Contact forces on a line: energy bounds for AAABBB with masses 3 : 1

Particles on a continuous line, at zero total momentum, have H = Σpᵢ²/2mᵢ − Σgᵢⱼ δ(xᵢ − xⱼ), with ħ = 1, masses m_A = 3 and m_B = 1, and couplings g_AA = 0, g_AB = 1 and g_BB = 1. Like particles are bosons. Bound the bottom E of the spectrum of AAABBB, and test its stability.

Bounds given as decimals are rounded outwards (lower ones down, upper ones up), and decimal values of ε down. Percentages come from the printed numbers.

Pairs. If the kinetic energy is shared out as Σaᵢⱼpᵢⱼ², with pᵢⱼ conjugate to xᵢ − xⱼ, each attractive pair contributes at least −g²/4a. With μ the reduced mass, the naive a = 1/(10μ) drops the pairs' overall motion, and Hall and Post's a = (mᵢ + mⱼ)/(2μΣm) does not. Their optimized version also mixes spectators' momenta into each pᵢⱼ (particles are numbered alphabetically). Percentages are gaps to the best upper bound, relative to its size.
The attractive pairs AB and BB get a = (2/15, 1/5) and E ≥ 9 × (−15/8) + 3 × (−5/4) = −165/8 (140%), or a = (2/9, 1/6) and E ≥ 9 × (−9/8) + 3 × (−3/2) = −117/8 (70%). With p₁₄ = (p₁ − p₄)/2 + (1/22)(p₂ + p₃) + (9/100)(p₅ + p₆) and p₄₅ = (p₄ − p₅)/2, the shares can be a = (0.26781, 0.29375), rounded down, and E ≥ −10.955 (27%).

Orderings. Cut space into the orderings of the particles, and split each contact's g into shares y and y′ for the two orderings that meet there. In one ordering, give the particles numbers u that step up by y from left to right. Completing the squares |∂ᵢΨ + 2mᵢuᵢΨ|², with Σmu shifted to 0, absorbs those shares and leaves the energy ε = −2[Σmu² − (Σmu)²/Σm], so E ≥ min ε. One choice is y = g/2. Another is Barta's, 2mᵢuᵢ = −∂ᵢ ln ψ for ψ = exp(−Σκᵢⱼ|xᵢ − xⱼ|) with κ = μg, and then ε is ψ's local energy. Mirror images are counted together.
Here κ = 0 (AA), 3/4 (AB) and 1/2 (BB).
ordering | ε for y = g/2 | 2mu from ψ | its ε
AAABBB | −11/2 | −9/4, −9/4, −9/4, 5/4, 9/4, 13/4 | −89/8
AABABB | −65/6 | −9/4, −9/4, −1/4, −3/4, 9/4, 13/4 | −77/8
AABBAB | −40/3 | −9/4, −9/4, −1/4, 3/4, 3/4, 13/4 | −59/8
AABBBA | −35/2 | −9/4, −9/4, −1/4, 3/4, 7/4, 9/4 | −35/8
ABAABB | −25/3 | −9/4, −7/4, −3/4, −3/4, 9/4, 13/4 | −83/8
ABABAB | −137/8 | −9/4, −7/4, −3/4, 3/4, 3/4, 13/4 | −65/8
ABABBA | −515/24 | −9/4, −7/4, −3/4, 3/4, 7/4, 9/4 | −41/8
ABBAAB | −275/24 | −9/4, −7/4, −3/4, 3/4, 3/4, 13/4 | −65/8
BAAABB | −17/6 | −13/4, −3/4, −3/4, −3/4, 9/4, 13/4 | −107/8
BAABAB | −65/8 | −13/4, −3/4, −3/4, 3/4, 3/4, 13/4 | −89/8
Halving is limited by ABABBA, where u = (0, 1/2, 1, 3/2, 2, 5/2) and E ≥ −2[113/4 − (29/2)²/12] = −515/24 (150%). Barta's choice is limited by BAAABB, and gives E ≥ −107/8 (56%).

Best shares. Maximizing min ε, with y + y′ ≥ g at each contact, is a convex problem, whose solution is rounded here. The last column compares its multipliers with the orderings' probabilities in the best one-term trial state, each rounded so that they add up to 1.
ordering | y | ε | probability
AAABBB | 0, 0, 0.82, 0.5, 0.5 | −8.841 | 0.090 / 0.076
AABABB | 0, 0.32, 0.18, 0.93, 0.5 | −8.773 | 0.099 / 0.090
AABBAB | 0, 0.36, 0.5, 0.07, 1.07 | −8.908 | 0.089 / 0.096
AABBBA | 0, 0.39, 0.5, 0.5, −0.07 | −8.881 | 0.059 / 0.087
ABAABB | −0.15, 0.68, 0, 0.97, 0.5 | −8.809 | 0.110 / 0.102
ABABAB | −0.14, 0.64, 0.45, 0.03, 1.1 | −8.805 | 0.103 / 0.109
ABABBA | −0.13, 0.61, 0.5, 0.5, −0.1 | −8.717 | 0.069 / 0.098
ABBAAB | −0.11, 0.5, 0.55, 0, 1.13 | −8.862 | 0.099 / 0.109
BAAABB | 1.15, 0, 0, 1, 0.5 | −8.842 | 0.142 / 0.113
BAABAB | 1.14, 0, 0.5, 0, 1.11 | −8.767 | 0.140 / 0.120
So E ≥ −8.908, and with six decimals in y, E ≥ −8.819 (2.6%, 0.1 s).

Upper bounds. The state exp(−Σ c × gap between neighbours) is continuous if each rate c depends only on the two groups that the gap separates, and an ordering then has weight Π1/c, as does its mirror image.
Barta's ψ has c = 9/4 (A|AABBB), 13/4 (B|AAABB), 9/2 (AA|ABBB), 4 (AB|AABB), 11/2 (BB|AAAB), 27/4 (AAA|BBB) and 19/4 (AAB|ABB), and the weighted mean of its ε gives E ≤ −7.994. Rates (3.2, 2.9, 5.3, 4.7, 5, 6.4, 5.4) give −8.531, and a sum of six such terms gives −8.593 (2.5 s).

Result. The same method bounds the fragments, whose energies are the break-up thresholds. For the whole cluster, −8.819 ≤ E ≤ −8.593. The thresholds obey E(AABBB) ≥ −5.780, E(AAABB) ≥ −4.392, E(ABBB) + E(AA) ≥ −3.129 and E(AABB) + E(AB) ≥ −3.126, and the rest are no lower than the last, so AAABBB is stable by at least 2.8.